13 + 2 unequal charges on the sphere S⁵ with the Coulomb repulsion 1/r

15 classical particles lie on the unit sphere in ℝ⁶: 13 of kind A with charge q = 1 and 2 of kind B with charge q = 10. A pair at chord distance r has the energy qq′ times 1/r. Enclose the lowest total energy E₀.

Bounds are rounded outwards (lower ones down, upper ones up). Unless stated otherwise, gaps come from the printed bounds, and shares of the gap are rounded so that they add up.

With t = x·y = 1 − r²/2, two unit charges have f(t) = 1/(2 − 2t)^(1/2). The zonal polynomials of S⁵ are P₁ = t, P₂ = (6t² − 1)/5, P₃ = (8t³ − 3t)/5, P₄ = (80t⁴ − 48t² + 3)/35, … By the addition theorem, Σ_ij z_i z_j P_k(t_ij) ≥ 0 for any weights z.

First take z = q. Then any h = Σ c_k P_k ≤ f with c₁, c₂, … ≥ 0 gives E₀ ≥ [1089c₀ − 213h(1)]/2, as Σq = 33 and Σq² = 213. That is the Delsarte–Yudin problem for M = 363/71 ≈ 5.113 equal particles. If their low multipoles vanished, a particle's partners would have Σ t^j = M⟨t^j⟩ − 1, with the uniform average ⟨t^j⟩, that is −1, −0.1479, … The best h of degree m touches f at the nodes t of their Gauss or Radau rule, with weights w, and proves 106.5 Σ w f. The table uses the unrounded t and w.
m | t (w) | f(t) | lower bound
1 | −0.243 (4.11) | 0.6342 | 277.77

A single h touches f at the same t for all pairs, whatever their charges. Instead give pairs of the kinds a and b their own h_ab = c_ab + Σ G_k[a, b] P_k ≤ f. If the matrices G_k are positive semidefinite, each multipole term T_k = ½ Σ_ij q_i q_j G_k[a_i, a_j] P_k(t_ij) is nonnegative, and E is a constant plus Σ_pairs qq′(f − h_ab) + Σ T_k. A certificate of degree 3, checked in interval arithmetic, is
h_AA = 0.75701 + 0.4456 P₁ + 0.2711 P₂ + 0.1525 P₃
h_AB = 0.71109 + 0.2835 P₁ + 0.0442 P₂ − 0.0204 P₃
h_BB = 0.66551 + 0.1804 P₁ + 0.0073 P₂ + 0.0028 P₃
The G_k pass an exact positivity test, with determinants 1.4×10⁻⁵, 2.5×10⁻⁵, 1.1×10⁻⁵. The constant is qq′c_ab for each pair, less ½q² Σ_k G_k[a, a] for each particle:
E₀ ≥ 78 × 0.75701 + 260 × 0.71109 + 100 × 0.66551 − 6.5 × 0.8692 − 100 × 0.1905 = 285.78138.

Semidefinite programs give the best certificates. The middle columns are the dual optimum's nearest shell with at least 0.05 partners, as t (partners), and are uncertified.
degree | A around A | A around B | B around B | lower bound | seconds
1 | 0.119 (12) | −0.191 (13) | −0.61 (1) | 282.96 | 0.07
2 | 0.243 (11.11) | −0.213 (13) | −0.58 (1) | 284.76 | 0.1
3 | 0.341 (8.48) | −0.191 (13) | −0.609 (1) | 285.803 | 0.1
4 | 0.341 (8.48) | −0.191 (13) | −0.609 (1) | 285.803 | 0.2
7 | 0.341 (8.48) | −0.191 (13) | −0.609 (1) | 285.803 | 0.2
14 | 0.341 (8.48) | −0.191 (13) | −0.609 (1) | 285.803 | 0.5

The best of 800 numerical descents has its nearest pairs in these ranges (up to four in a row).
pairs | t (partners) | energy of all such pairs
A around A | 0.36 to 0.34 (7.38), 0.14 (0.92), −0.31 (1.85), −0.52 (1.85) | 60.988
A around B | −0.15 (12), −0.43 (1) | 169.812
B around B | −0.64 (1) | 55.289
So 285.803 ≤ E₀ ≤ 286.089. Relative to the correlation energy (the 53.83 saved over random positions), the gap is 15% with a single h of degree 1, and with matrices 5.8% at degree 1, 2.5% at 2, 0.53% at 3, 0.53% at 4, 0.53% at 7 and 0.53% at 14.

From unrounded values, the last gap comes from f − h on AB pairs (39%), T₃ (29%), f − h on AA pairs (15%), T₂ (14%) and other terms, each no larger (3% in all). In the degree-14 certificate, the top eigenvectors of G₁, G₂, …, times the charges, weight a B 6.36, 1.63, −1.34 times as much as an A, against the charge ratio 10.